Frustrating spins 1/2 on a 9-site fragment of the face-centred cubic lattice

All 9 sites have spin s = 1/2. H = Σ J Sᵢ·Sⱼ over 12 bonds:
J = 1 on 1–4, 2–4, 3–4, 3–7, 4–5, 4–6, 4–9, 5–8
J = x on 1–3, 2–5, 3–6, 5–9
As x rises from 0, bound the first point x* at which the ground state's total spin changes.

Bounds are rounded outwards (lower ones down, upper ones up), and the intercepts and slopes of the states' lines are rounded up.

Write H = A + xB. For x ≤ 0, Lieb–Mattis applies to the sublattices {1,2,3,5,6,9} and {4,7,8}, of spins 6×1/2 = 3 and 3×1/2 = 3/2, so S = 3/2. Let E be the lowest energy with S = 3/2, and F that of the other 4 sectors. Certified diagonalization (<0.1 s) gives, at x = 0:
S | multiplets | energy ≥ | slope ⟨B⟩ ≤
1/2 | 42 | −2.705 | 0.279
3/2 | 48 | −3.181 | 0.495
5/2 | 27 | −2.416 | 0.739
7/2 | 8 | −1.534 | 0.998
9/2 | 1 | 1.999 | 1.001

Split B into solvable pieces, with S(…) summing spins:
  S₃·S(1,6) ≥ −(1/2)×(1 + 1) = −1; likewise S₅·S(2,9)
So B ≥ −2×1 = −2. By Weyl, F ≥ −2.705 − 2x while E's state at x = 0 gives E ≤ −3.18 + 0.495x, so x* ≥ 0.475/2.495 ≥ 0.190.

E and F are concave, so they lie above their chords and below their states' lines ⟨A⟩ + x⟨B⟩. The spin holds while one of E's lines is under F's chords, and has changed once one of F's lines is under E's chords.
x = 2: E ≥ −5.304 with line −1.536 − 1.883x, and F ≥ −5.183 (S = 1/2) with line −1.374 − 1.904x.
  −3.18 + 0.495x minus F's chord is −0.475 at 0 and 2.993 at 2, so x* ≥ 2×0.475/3.468 ≥ 0.27.
x = 1: E ≥ −3.583 with line −2.202 − 1.38x, and F ≥ −3.403 (S = 1/2) with line −1.871 − 1.53x.
  −3.18 + 0.495x minus F's chord is −0.475 at 0 and 0.718 at 1, so x* ≥ 1×0.475/1.193 ≥ 0.39.
x = 0.5: E ≥ −3.12 with line −2.932 − 0.373x, and F ≥ −2.807 (S = 1/2) with line −2.434 − 0.744x.
  [0, 0.5] is safe: at worst, where two of E's lines meet at 0.248/0.868, −3.038 < −2.764.
  [0.5, 1] is safe: at worst, where two of E's lines meet at 0.73/1.007, −3.202 < −3.076.
  [1, 2] is safe: at worst, where two of E's lines meet at 0.666/0.503, −4.029 < −3.980.

So S = 3/2 for every x up to 2, and x* is larger, if it exists. Classical spins start to cant near 0.333. Further diagonalization finds a ground state with S = 3/2 at x = 3, 5 and 10.